Onsager's lower bound for Po²⁺

The polonium ion Po²⁺ has 82 electrons and a fixed nucleus, with H = Σᵢ(−½∇ᵢ² − 84/rᵢ) + W (continuum, nonrelativistic, atomic units), where W sums 1/rᵢⱼ over 3321 pairs. Bound its lowest energy E by replacing W with a one-electron potential.

Bounds are rounded outwards (lower ones down, upper ones up). Gaps and percentages come from the printed numbers.

The Hartree–Fock determinant [Xe] 4f¹⁴ 5d¹⁰ 6s² 6p² ³P gives E ≤ −20675. Its repulsion, 7774, is a spherical Hartree energy of 8147 less X = 373 for exchange and self-interaction. Dropping W leaves hydrogenic shells with 2, 8, 18, 32 and 22 electrons, so E ≥ −84²(2/2 + 8/8 + 18/18 + 32/32 + 22/50) ≥ −31329.

Smear each electron into a unit cloud ∝ exp(−|x − xᵢ|²/s²). By Newton's theorem two clouds repel by at most 1/rᵢⱼ, and the 82 clouds minus any screening charge σ have positive Coulomb energy, a square that we drop. If σ is a sum of Gaussians with charges q and radii a,

W ≥ Σᵢu(rᵢ) − D,  u(r) = Σq erf(r/√(a² + s²))/r − 1/(√(2π)s),  D = ΣΣqq′/√(π(a² + a′²)).

The electrons are now independent, so E is at least the sum of the 82 lowest levels of −½∇² − 84/r + u, less D. One Gaussian, with q = 62.2, a = 0.23 and s = 0.063, makes u = 62.2 erf(r/√0.056869)/r − 1/(0.063√(2π)) and D = 62.2²/(0.23√(2π)) ≤ 6710.63. Sturm counts bound the levels from below, per electron: 1s² −3240.76, 2s² −603.90, 2p⁶ −601.15, 3s² −148.49, 3p⁶ −143.57, 3d¹⁰ −133.03, 4s² −45.46, 4p⁶ −41.85, 4d¹⁰ −34.24, 5s² −25.66, 5p⁶ −24.25, 4f¹⁴ −22.79, 5d¹⁰ −21.47, 6s² −17.96, 6p² −17.28, so E ≥ −15270.40 − 6710.63 ≥ −21982.

Mean radii run from 0.018 to 2.6, so let each electron take, at each r, the allowed s that makes u largest. Each row refits the parameters (the first four rows start from the later ones), and its gap is measured from −20675.

Gaussians in σ | total charge | allowed widths | E ≥ | gap | gap/X | seconds
1 | 62.2 | 0.063 | −21982 | 1307 | 3.50 | 0.6
5 | 80.8 | 0.049 | −21473 | 798 | 2.14 | 0.7
4 | 80.5 | 0.029, 0.11 | −21189 | 514 | 1.38 | 0.8
5 | 81.2 | 0.021, 0.052, 0.14 | −21118 | 443 | 1.19 | 0.8
1 | 60.8 | all | −21735 | 1060 | 2.84 | 0.4
2 | 73.3 | all | −21124 | 449 | 1.20 | 0.5
3 | 78.7 | all | −21055 | 380 | 1.02 | 1
4 | 80.8 | all | −21038 | 363 | 0.973 | 2
5 | 81.1 | all | −21036 | 361 | 0.968 | 2

Of the first row's gap, more Gaussians alone remove 39%, free widths alone 19%, and both 72%.

With the single width 0.049, (q, a) = (0.8, 0.05), (5.1, 0.06), (16.4, 0.12), (34.9, 0.33), (23.6, 0.99) gives D ≤ 7664.79 and, per electron, the lower bounds 1s² −3164.65, 2s² −552.88, 2p⁶ −543.57, 3s² −136.50, 3p⁶ −128.84, 3d¹⁰ −111.40, 4s² −36.57, 4p⁶ −32.84, 4d¹⁰ −25.16, 4f¹⁴ −14.22, 5s² −13.21, 5p⁶ −11.89, 5d¹⁰ −9.62, 6s² −9.12, 6p² −8.90, so E ≥ −13807.38 − 7664.79 ≥ −21473.

The last row's (q, a) = (1.7, 0.017), (5.5, 0.049), (15.3, 0.12), (35.3, 0.33), (23.3, 0.98) gives D ≤ 8092.94 (the unrounded sum of self-energies near 67.8, 246, 778, 1506, 221 and cross terms near 203, 242, 205, 45.6, 733, 657, 147, 1736, 407, 898). At a few radii, with one term for each Gaussian and the smeared electron's self-energy last, adding the terms as rounded:

r | best s | u(r) | screened charge 84 − ru
0.01 | 0.012 | 86 + 121 + 143 + 121 + 27 − 33 = 465 | 79.4
0.03 | 0.018 | 52 + 107 + 139 + 120 + 27 − 22 = 423 | 71.3
0.1 | 0.037 | 17.0 + 53.8 + 113.2 + 116.4 + 26.7 − 10.8 = 316.3 | 52.4
0.3 | 0.088 | 5.7 + 18.3 + 50.8 + 92.5 + 25.9 − 4.5 = 188.7 | 27.4
1 | 0.31 | 1.70 + 5.50 + 15.30 + 35.24 + 19.37 − 1.29 = 75.82 | 8.2
3 | 1.2 | 0.57 + 1.83 + 5.10 + 11.76 + 7.72 − 0.33 = 26.65 | 4.1

Its lowest levels, beside those of the bare nucleus:

subshell | electrons | −84²/2n² | level ≥ | running sum
1s | 2 | −3528 | −3080.25 | −6160.50
2s | 2 | −882 | −527.46 | −7215.42
2p | 6 | −882 | −510.23 | −10276.80
3s | 2 | −392 | −129.56 | −10535.92
3p | 6 | −392 | −120.95 | −11261.62
3d | 10 | −392 | −104.41 | −12305.72
4s | 2 | −221 | −31.10 | −12367.92
4p | 6 | −221 | −27.19 | −12531.06
4d | 10 | −221 | −19.81 | −12729.16
4f | 14 | −221 | −9.68 | −12864.68
5s | 2 | −141 | −6.64 | −12877.96
5p | 6 | −141 | −5.23 | −12909.34
5d | 10 | −141 | −2.81 | −12937.44
6s | 2 | −98.0 | −1.57 | −12940.58
6p | 2 | −98.0 | −1.24 | −12943.06

So E ≥ −12943.06 − 8092.94 ≥ −21036, and the gap of 361 is 1.7% of the upper bound's size and 4.6% of the repulsion. Deleting each Gaussian in turn, without refitting, costs 70, 350, 1251, 2158 and 273.

Evaluating each step in the determinant splits the gap (uncertified):

source | first row | last row
smearing | 526 | 156
square: clouds about their spherical mean | 294 | 201
square: that mean minus σ | 374 | 2
the rest: orbital relaxation, mesh and rounding | 113 | 2

The hole energy, u minus the potential of σ, stands in for exchange. Per electron:

orbital | ⟨r⟩ | s there | exchange | hole energy | ratio
1s | 0.018 | 0.014 | −29.5 | −45.2 | 1.5
2s | 0.076 | 0.031 | −12.2 | −21.3 | 1.7
2p | 0.064 | 0.028 | −12.2 | −23.6 | 1.9
3s | 0.19 | 0.061 | −6.22 | −11.3 | 1.8
3p | 0.18 | 0.058 | −6.08 | −11.9 | 2.0
3d | 0.16 | 0.053 | −5.93 | −12.5 | 2.1
4s | 0.41 | 0.11 | −3.32 | −6.02 | 1.8
4p | 0.41 | 0.11 | −3.17 | −6.06 | 1.9
4d | 0.42 | 0.12 | −2.89 | −5.98 | 2.1
4f | 0.42 | 0.12 | −2.42 | −5.67 | 2.3
5s | 0.90 | 0.28 | −1.34 | −2.60 | 1.9
5p | 0.96 | 0.30 | −1.19 | −2.44 | 2.1
5d | 1.1 | 0.35 | −0.861 | −2.04 | 2.4
6s | 2.3 | 0.85 | −0.332 | −0.848 | 2.6
6p | 2.6 | 1.0 | −0.300 | −0.705 | 2.4

Summed over the determinant's electrons, hole energies overshoot exchange by 31, 87, 111, 99, 22 and 1.8 in shells n = 1, 2, 3, 4, 5 and 6. The gap is 387 times the 6p orbital's binding energy, 0.933, far too coarse for ionization energies.